Three lower bounds compared for a cubic potential on the half-line

(a) A particle on the half-line x > 0, with ψ(0) = 0, has H = −d²/dx² + V with V = x³ + x²/4 + 9x (ħ²/2m = 1). E₀ is its lowest energy. Bound E₀ by a solvable potential, by a factorization and by Temple's inequality.
(b) As in (a), with V = x³ + x²/2 + 9x.

Bounds are rounded outwards (lower ones down, upper ones up), and energy variances are rounded up. Gaps, percentages and ratios of misses come from the rounded numbers as printed.

(a) Writing ψ = xf(x) makes f a radial function in 3 dimensions, with ∇²f = f″ + 2f′/x and weight x².

The isotonic potential V₀ = 144x²/25 − 9/(100x²) has levels eₙ = (12/5)(4n + 14/5). Since
  x²(V − V₀ − 4247/1350) = x⁵ − 551x⁴/100 + 9x³ − 4247x²/1350 + 9/100 = (x − 1/3)²[x(x − 5/2)² + (47/300)(x − 177/94)² + 41/752] + (5/9)(x − 1/5)² ≥ 0
min–max gives E₀ ≥ 168/25 + 4247/1350 = 13319/1350.

For real W(x), integrating ‖f′ + Wf‖² by parts gives H = A†A + U, with A = d/dx + W and U = V + div W − W², where div W = W′ + 2W/x (it is enough to treat f that vanish near x = 0). As A†A ≥ 0, E₀ ≥ inf U, and a number lies under U if the difference can be written with no negative term. With W = bx + a, U = x³ + (1/4 − b²)x² + (9 − 2ab)x + 3b − a² + 2a/x, and inf U is largest near a = 0.418 and b = 2.21. For W = 11x/5 + 2/5,
  div W = 33/5 + 4/(5x) and W² = 121x²/25 + 44x/25 + 4/25
  U = x³ − 459x²/100 + 181x/25 + 161/25 + 4/(5x)
  x(U − 85/8) = x⁴ − 459x³/100 + 181x²/25 − 837x/200 + 4/5 = (x² − 459x/200 + 7/8)² + (729/3520)(x − 11/27)² + 873x²/55000 ≥ 0
so E₀ ≥ 85/8 > 10.62.

Let E₁ be the next level. The isotonic potential V₀ = 49x²/9 − 5/(36x²) has levels eₙ = (7/3)(4n + 8/3). Since
  x²(V − V₀ − 19/6) = x⁵ − 187x⁴/36 + 9x³ − 19x²/6 + 5/36 = (x − 1/3)²[x(x − 163/72)² + 3863x/5184 + 5/4] + 44x/243 ≥ 0
min–max gives E₁ ≥ 140/9 + 19/6 = 337/18 > 37/2. If E₁ ≥ ρ, then (H − E₀)(H − ρ) ≥ 0, so a state of mean energy η < ρ and variance σ² gives Temple's bounds η − σ²/(ρ − η) ≤ E₀ ≤ η.

For f = (1 + 3x)φ with φ = e^(−3x), (H − 11)f = (3x⁴ + 7x³/4 + 109x²/4 − 51x + 16)φ. Averaging over the normalized φ², ⟨xⁿ⁺¹⟩/⟨xⁿ⟩ = (n + 3)/6, so ⟨x⟩ = 1/2, ⟨x²⟩ = 1/3, ⟨x³⟩ = 5/18, ⟨x⁴⟩ = 5/18, ⟨x⁵⟩ = 35/108, ⟨x⁶⟩ = 35/81, ⟨x⁷⟩ = 35/54 and ⟨x⁸⟩ = 175/162. Then
  ‖f‖² = ⟨9x² + 6x + 1⟩ = 3 + 3 + 1 = 7
  (f, (H − 11)f) = ⟨9x⁵ + 33x⁴/4 + 167x³/2 − 503x²/4 − 3x + 16⟩ = 35/12 + 55/24 + 835/36 − 503/12 − 3/2 + 16 = 71/72
  ‖(H − 11)f‖² = ⟨9x⁸ + 21x⁷/2 + 2665x⁶/16 − 1685x⁵/8 + 10561x⁴/16 − 5447x³/2 + 3473x² − 1632x + 256⟩ = 175/18 + 245/36 + 93275/1296 − 58975/864 + 52805/288 − 27235/36 + 3473/3 − 816 + 256 = 57971/1296
so η = 11 + (71/72)/7 = 5615/504 and σ² = (57971/1296)/7 − (71/504)² < 6.38. Thus E₀ ≥ 5615/504 − 6.38/(37/2 − 5615/504) > 10.27.

So 10.62 ≤ E₀ ≤ 11.15, a gap of 4.9% of the zero-point energy. Numerically (uncertified) E₀ ≈ 10.866. On the same scale the lower bounds 9.86, 10.62 and 10.27 miss it by 9.3%, 2.3% and 5.5%, and the upper by 2.6%. Here the factorization comes 0.596/0.246 ≈ 2.4 times closer than Temple's inequality.

(b) The isotonic potential V₀ = 144x²/25 − 51/(400x²) has levels eₙ = (12/5)(4n + 27/10). Since
  x²(V − V₀ − 7/2) = x⁵ − 263x⁴/50 + 9x³ − 7x²/2 + 51/400 = x(x − 1/3)²[(x − 689/300)² + 49679/90000] + (604/675)(x − 3/8)² + 16x/675 + 1/600 ≥ 0
min–max gives E₀ ≥ 162/25 + 7/2 = 499/50.

With W = bx + a, U = x³ + (1/2 − b²)x² + (9 − 2ab)x + 3b − a² + 2a/x, and inf U is largest near a = 0.413 and b = 2.26. For W = 9x/4 + 5/12,
  div W = 27/4 + 5/(6x) and W² = 81x²/16 + 15x/8 + 25/144
  U = x³ − 73x²/16 + 57x/8 + 947/144 + 5/(6x)
  x(U − 6209/576) = x⁴ − 73x³/16 + 57x²/8 − 269x/64 + 5/6 = (x − 1/2)²[(x − 57/32)² + 143/1024] + 1/192 ≥ 0
so E₀ ≥ 6209/576 > 10.77.

The isotonic potential V₀ = 144x²/25 − 4/(25x²) has levels eₙ = (12/5)(4n + 13/5). Since
  x²(V − V₀ − 11/3) = x⁵ − 263x⁴/50 + 9x³ − 11x²/3 + 4/25 = (x − 2/5)²[x(x − 223/100)² + 271x/10000 + 1] + 34x³/125 + 88x²/1875 ≥ 0
min–max gives E₁ ≥ 396/25 + 11/3 = 1463/75 > 19.

For f = (1 + 4x)φ with φ = e^(−3x), (H − 11)f = (4x⁴ + 3x³ + 73x²/2 − 71x + 28 − 2/x)φ. Averaging over the normalized φ², ⟨xⁿ⁺¹⟩/⟨xⁿ⟩ = (n + 3)/6, so ⟨1/x²⟩ = 18, ⟨1/x⟩ = 3, ⟨x⟩ = 1/2, ⟨x²⟩ = 1/3, ⟨x³⟩ = 5/18, ⟨x⁴⟩ = 5/18, ⟨x⁵⟩ = 35/108, ⟨x⁶⟩ = 35/81, ⟨x⁷⟩ = 35/54 and ⟨x⁸⟩ = 175/162. Then
  ‖f‖² = ⟨16x² + 8x + 1⟩ = 16/3 + 4 + 1 = 31/3
  (f, (H − 11)f) = ⟨16x⁵ + 16x⁴ + 149x³ − 495x²/2 + 41x + 20 − 2/x⟩ = 140/27 + 40/9 + 745/18 − 165/2 + 41/2 + 20 − 6 = 163/54
  ‖(H − 11)f‖² = ⟨16x⁸ + 24x⁷ + 301x⁶ − 349x⁵ + 4521x⁴/4 − 5031x³ + 7073x² − 4122x + 1068 − 112/x + 4/x²⟩ = 1400/81 + 140/9 + 10535/81 − 12215/108 + 7535/24 − 2795/2 + 7073/3 − 2061 + 1068 − 336 + 72 = 43367/648
so η = 11 + (163/54)/(31/3) = 6301/558 and σ² = (43367/648)/(31/3) − (163/558)² < 6.4. Thus E₀ ≥ 6301/558 − 6.4/(19 − 6301/558) > 10.46.

So 10.77 ≤ E₀ ≤ 11.30, a gap of 4.8% of the zero-point energy. Numerically (uncertified) E₀ ≈ 11.005. On the same scale the lower bounds 9.98, 10.77 and 10.46 miss it by 9.3%, 2.1% and 5.0%, and the upper by 2.7%. Here the factorization comes 0.545/0.235 ≈ 2.3 times closer than Temple's inequality.